An electron in a ring with a magnetic field and Robin walls: local-energy bounds

In effective atomic units, H = ½(−i∇ + A)² acts in the 2D continuum region 2 < r < 6, with ∂ψ/∂r = −0.25ψ at r = 2 and ∂ψ/∂r = 0 at r = 6. The vector potential A_φ = 0.125r describes a uniform field B = 0.25. States go as e^(imφ). Bound E, the lowest level with m = 0, from both sides. Levels are counted within that sector.

Bounds, including intermediate ones, are rounded outwards (lower ones down, upper ones up). Gaps and shortfalls come from the printed numbers.

Here ½(m/r + A_φ)² = 0.0078125r². Since 0.0078125r² ≥ 0.03125, and the lowest level without it is at least −0.02165, E ≥ 0.009600.

Put r = 2 + 4x and write the radial function as f(x). On 0 < x < 1,
  Hf = [−(1 + 2x)f″ − 2f′ + (1 + 6x + 12x² + 8x³)f]/(32 + 64x).
The boundary conditions are f′(0) = −f(0) and f′(1) = 0. If f > 0 inside, E lies between the extremes of the local energy e = Hf/f (Barta).

Degree 2 allows:
  f = 2 − 2x + x²,
  f′ = −2 + 2x,
  f″ = 2,
  e = (4 + 2x + 13x² − 2x³ − 4x⁴ + 8x⁵)/(64 + 64x − 96x² + 64x³).
Expand both polynomials in x^j(1 − x)^(5 − j):
j | numerator | denominator | ratio
0 | 4 | 64 | 0.063
1 | 22 | 384 | 0.057
2 | 61 | 800 | 0.076
3 | 89 | 800 | 0.111
4 | 59 | 416 | 0.142
5 | 21 | 96 | 0.219
The denominators are positive, so f has no other zero and e is a weighted mean of the ratios. Rows 1 and 5 prove 0.057 ≤ E ≤ 0.219.

Degree 3 does better:
  f = 3 − 3x + x³,
  f′ = −3 + 3x²,
  f″ = 6x,
  e = (9 + 9x − 11x³ − 18x⁴ + 12x⁵ + 8x⁶)/(96 + 96x − 192x² + 32x³ + 64x⁴).
Expand both polynomials in x^j(1 − x)^(6 − j):
j | numerator | denominator | ratio
0 | 9 | 96 | 0.0938
1 | 63 | 672 | 0.0938
2 | 180 | 1728 | 0.1042
3 | 259 | 2144 | 0.1208
4 | 174 | 1408 | 0.1236
5 | 42 | 512 | 0.0820
6 | 9 | 96 | 0.0938
Rows 5 and 4 prove 0.0820 ≤ E ≤ 0.1236. Subdivision sharpens that to 0.0922 ≤ E ≤ 0.1109, with e least near x = 0.95.

The next level in the sector is Δ ≈ 0.326 higher. Polynomials fitted to flatten e about a numerical solution's energy, checked exactly, give:
degree | lower | upper | gap/Δ | seconds
4 | 0.096 | 0.108 | 0.037 | 0.008
6 | 0.10153 | 0.10178 | 7.7e-4 | 0.01
8 | 0.1016403 | 0.1016503 | 3.1e-5 | 0.01
10 | 0.1016439 | 0.1016464 | 7.7e-6 | 0.02
13 | 0.101645079 | 0.101645141 | 1.9e-7 | 0.02

At E ≈ 0.10165 the eigenfunction's series begins 1 − x − 0.126x² + 0.460x³, and f/3 begins 1 − x + 0.333x³. The printed f of degree 3 has ⟨r⟩ ≈ 3.561, against 3.552 for the eigenfunction (both uncertified). Its bounds are 0.057 Δ apart, while its mean energy is only 1.0e-4 Δ above E (from unrounded values). The comparison bound falls short of the best upper bound by 0.28 Δ (potential's minimum).

The sector's lowest level of H + gr² is concave in g, with slope ⟨r²⟩. Local-energy bounds put it above 0.1030244 at g = 0.0001, above 0.1002614 at g = −0.0001 and below 0.1016452 at g = 0. The two chords give 13.792 ≤ ⟨r²⟩ ≤ 13.838.